Four protons in the 0g9/2 shell with a quadrupole force: bounds on the lowest I = 6 level

Four protons occupy one j = 9/2 orbit, a finite basis of 10 states. In MeV,
H = −n₀ − 0.65 n₂ − 0.02 n₄ + 0.48 n₆ + 0.18 n₈,
where n_J counts the pairs of angular momentum J = 0, 2, …, 8. The pair energies are those of a pure quadrupole–quadrupole attraction, rounded. Bound E, the lowest of the three levels with total spin I = 6.

Bounds are rounded outwards (lower ones down, upper ones up), and the certificate's collected terms down. Gaps and percentages come from the printed numbers.

⟨H⟩ depends only on the mean n_J ≥ 0, so minimizing it under any conditions that every state obeys bounds E from below. There are 4·3/2 = 6 pairs, so E ≥ 6·(−1) = −6. Written as a sum over pairs, I² fixes X = 6 n₂ + 20 n₄ + 42 n₆ + 72 n₈ at I(I + 1) + 4·2·j(j + 1) = 42 + 198 = 240. These sum rules give −2.07, at n₀ = 8/3 and n₈ = 10/3.

The square of the rank-k multipole operator (k = 2, …, 9) can't be negative. Recoupled into pairs, it is G_k = 4 + 2 Σ R_k(J) n_J ≥ 0, with R_k(J) = −10{9/2 9/2 J; 9/2 9/2 k} (a 6j symbol). With v particles unpaired (the seniority), the quasi-spin Casimir gives n₀ = (4 − v)(8 − v)/20. The levels divide into 1 with v = 2 and 2 with v = 4, so n₀ ≤ 3/5.

Of these 9 inequalities the minimum violates five. Each step imposes the violated one that raises the bound most. Only the closest runners-up are named, and bounds come from the unrounded minima.
1. G₃ = 4 − (858 n₀ + 299 n₂ − 347 n₄ − 160 n₆ + 420 n₈)/429 is −4.60 there. Imposing G₃ ≥ 0 gives E ≥ −1.03, at n₂ ≈ 2.379, n₄ ≈ 0.6730 and n₈ ≈ 2.948. In its place, n₀ ≤ 3/5 would give −1.50, G₉ (which was −1.3) would give −1.62 and G₅ (which was −2.9) would give −1.77.
Now all 9 hold. For a certificate, subtract the conditions with rounded multipliers, collect terms, and give all 6 pairs the lowest coefficient:
H ≥ H − 0.2899 G₃ − 0.01381 (X − 240)
≥ 2.154 − 0.421 n₀ − 0.531 n₂ − 0.531 n₄ − 0.209 n₆ − 0.531 n₈
≥ 2.154 − 6·0.531 ≥ −1.04. The unrounded certificate, which isn't printed, proves the stronger −1.03.
Leaving out one group at a time, the linear program falls to −1.50 without the odd-rank G_k, and can spare seniority or the even-rank G_k.

Trial states in this sector bound E from above. The one of seniority 2, with n_J ≈ 0.60, 0.34, 1.66, 1.33, 2.07, gives E ≤ 0.16. The best I = 6 vector in 9 determinants (5 ms), with n_J ≈ 0, 1.73, 0.92, 1.00, 2.35, gives E ≤ −0.23. (A state of greatest G₂ does as well, to two decimals.) The best vector's excess of 0.81 MeV over −1.04 comes from the certificate's terms (multiplier times value in the unrounded state), led by 0.2899·1.62 for G₃ (58%) and 0.322·1.00 for n₆ (40%). The other 2% is rounding.

For O of the form a†a†a† (T1) or a†a†a (T2), the three-body terms of O†O + OO† ≥ 0 cancel, which leaves 22 matrix conditions on the n_J, of size ≤ 5. Step 1 violates eight, above all T2 at rank 3/2. That one implies 44 n₀ + 25 n₂ + 59 n₄ + 239 n₆ − 105 n₈ ≥ 0, where step 1 has −210, and this cut alone gives −0.75. With all 22, a minimum (uncertified) has n_J ≈ 0.60, 1.03, 1.12, 0.75, 2.50.
conditions | E ≥ | gap | time
sum rules | −2.07 | 209% | <1 ms
linear program | −1.03 | 91% | <1 ms
+ T1 | −0.87 | 73% | 20 ms
+ T2 | −0.49 | 30% | 40 ms
Gaps to the upper bound are shares of the 0.88 MeV of binding below 0.65, the mean energy of all states. So −0.49 ≤ E ≤ −0.23 MeV, with the lower bound from the T2 row, whose own certificate isn't printed.

Nearby spins have these numbers of levels, two lower bounds and upper bound.
I | levels | linear program | + T1, T2 | E ≤
2 | 2 | −1.53 | −1.02 | −0.86
3 | 1 | −1.45 | −0.86 | 1.12
4 | 3 | −1.34 | −0.85 | −0.57
5 | 1 | −1.20 | −0.67 | 0.49
6 | 3 | −1.03 | −0.49 | −0.23
7 | 1 | −0.84 | −0.25 | 0.29
8 | 2 | −0.62 | 0.00 | 0.18
9 | 1 | −0.37 | 0.30 | 1.32
A further trial vector, of unrestricted spin, puts the ground state at or below −1.17. Run on all 11 possible spins, listed or not, the linear program leaves I ≤ 5 for it, the least bound among the rest being −1.03 at I = 6. Adding T1 and T2 proves that I = 0, the least bound among the rest being −1.02 at I = 2.